Rydberg blockade on a 15-site patch of the honeycomb lattice, at detuning Δ = 1

15 atoms sit on a triangular grid of spacing 1 (dots are empty):
 .   .   1   .
   .   2   .   3
 4   .   5   6
   7   8   .   9
 .   .  10  11
   .  12   .   .
 .   .  13   .
   .  14   .   .
 .   .  15   .
A radius of 1.3 blockades 15 pairs: 1–2, 2–5, 3–6, 4–7, 5–6, 5–8, 6–9, 7–8, 8–10, 9–11, 10–11, 10–12, 12–13, 13–14, 14–15. No such pair may be doubly excited. In units of half the Rabi frequency, H = −Σ σˣᵢ − Δk on the allowed configurations, where k counts excited atoms and Δ = 1. Bound the lowest energy E₀.

Bounds, including those on Hψ/ψ, ⟨k⟩ and the cliques' levels, are rounded outwards (lower ones down, upper ones up). Widths come from the printed bounds.

Keeping the blockade only inside the cliques {1,2}, {3,6}, {4,7}, {5,8}, {9,11}, {10}, {12,13}, {14,15} enlarges the space, which can only lower the energy. Each clique is then a superatom whose drive grows as √size, with lowest level −(1 + √(1 + 4×2))/2 = −2 and −(1 + √(1 + 4×1))/2 > −1.619, so E₀ ≥ −7×2 − 1.619 = −15.619.

Off-diagonal elements are ≤ 0, so E₀ ≥ min Hψ/ψ for any ψ > 0 (Barta). The N(k) configurations with k excitations leave at most F(k) atoms free to be excited. Take ψ = 1.05ᵏ. Then Hψ/ψ (last column) is lowest for an excited set that leaves the most free:
k | N | such a set | its free atoms | F | −k/1.05 − k − 1.05F ≥
0 | 1 | {} | {1…15} | 15 | −15.75
1 | 15 | {1} | {3…15} | 13 | −15.61
2 | 90 | {1,3} | {4,5,7…15} | 11 | −15.46
3 | 279 | {1,3,4} | {5,8…15} | 9 | −15.31
4 | 480 | {1,3,4,5} | {9…15} | 7 | −15.16
5 | 456 | {1,3,4,5,9} | {10,12,13,14,15} | 5 | −15.02
6 | 223 | {1,3,4,5,9,10} | {13,14,15} | 3 | −14.87
7 | 47 | {1,3,5,9,10,13,15} | {4,7} | 2 | −15.77
8 | 2 | {1,3,4,5,9,10,13,15} | {} | 0 | −15.62
So this ψ gives E₀ ≥ −15.77. From above, ψ = 1.1ᵏ weights the rows by N×1.21ᵏ ≈ 1, 18.2, 132, 494, 1029, 1183, 700, 178, 9.19. The unrounded weights give ⟨k⟩ ≥ 4.624, so E₀ ≤ −(1 + 2/1.1)⟨k⟩ ≤ −13.03.

Now let ψ be any function of k. Barta gives E₀ ≥ −15.17 if every ratio r(k) = ψ(k+1)/ψ(k) has F(k)r(k) ≤ 15.17 − k − k/r(k−1). Rounding each down:
  r(0) = 15.17/15 → 1.011
  r(1) = (15.17 − 1 − 1/1.011)/13 → 1.013
  r(2) = (15.17 − 2 − 2/1.013)/11 → 1.017
  r(3) = (15.17 − 3 − 3/1.017)/9 → 1.024
  r(4) = (15.17 − 4 − 4/1.024)/7 → 1.037
  r(5) = (15.17 − 5 − 5/1.037)/5 → 1.069
  r(6) = (15.17 − 6 − 6/1.069)/3 → 1.185
  r(7) = (15.17 − 7 − 7/1.185)/2 → 1.131
and finally 15.17 − 8 − 8/1.131 ≈ 0.097 ≥ 0. This is a tridiagonal eigenproblem with squared off-diagonals (k+1)F(k) = 15, 26, 33, 36, 35, 30, 21, 16. Rayleigh's upper bound replaces F(k) by its mean (k+1)N(k+1)/N(k), giving 15, 2²×90/15 ≈ 24.0, 3²×279/90 ≈ 27.9, 4²×480/279 ≈ 27.5, 5²×456/480 ≈ 23.8, 6²×223/456 ≈ 17.6, 7²×47/223 ≈ 10.3, 8²×2/47 ≈ 2.72.

Or each excited atom brings its own factor:
atoms | neighbours | factor | true occupation ≈
1 | 1: {2} | 1.15 | 0.65
3 | 3: {6} | 1.15 | 0.70
4 | 4: {7} | 1 | 0.39
15 | 15: {14} | 1.15 | 0.64
2 | 2: {1,5} | 0.84 | 0.04
7 | 7: {4,8} | 1 | 0.27
9 | 9: {6,11} | 1.15 | 0.60
11 | 11: {9,10} | 0.84 | 0.07
12 | 12: {10,13} | 0.84 | 0.09
13 | 13: {12,14} | 1.15 | 0.55
14 | 14: {13,15} | 0.84 | 0.05
5 | 5: {2,6,8} | 1.15 | 0.58
6 | 6: {3,5,9} | 0.84 | 0.01
8 | 8: {5,7,10} | 0.84 | 0.06
10 | 10: {8,11,12} | 1.15 | 0.50
Of the 1593 configurations, none is worse than the first of these three:
  {2,4,6,8,11,12,14} excited, none free: −7 − 6/0.84 − 1/1 ≥ −15.143
  none excited, all free: −7×1.15 − 6×0.84 − 2×1 ≥ −15.090
  {4} excited, {1,2,3,5,6,8…15} free: −1 − 1/1 − 7×1.15 − 6×0.84 ≥ −15.090
So E₀ ≥ −15.143, against −15.77 with one factor.

Barta's and Rayleigh's bounds, each optimized separately, with parameters counted after symmetry and widths relative to the 5.589 that driving provably gains below −8:
  ψ(k), from the two tridiagonal eigenvalues (8 parameters): [−15.1624, −13.0628], 38%
  a factor per excited atom (15 parameters): [−15.1011, −13.5479], 28%
  × a function of k (22 parameters): [−14.7065, −13.5516], 21%
  × a factor per free atom (33 parameters, 0.4 s): [−13.9086, −13.5813], 5.9%
  × pair factors at distance 2 in the blockade graph (45 parameters, 0.5 s): [−13.8368, −13.5819], 4.6%
  eigenvector (all 1593 configurations): [−13.5891, −13.5890]

Eigenvectors also give E₀ ≥ −12.3551 at Δ = 0.75 and −14.9619 at 1.25. By concavity in Δ, the ground state's ⟨k⟩ lies between 4(13.589 − 12.3551) = 4.9356 and 4(14.9619 − 13.589) = 5.4916.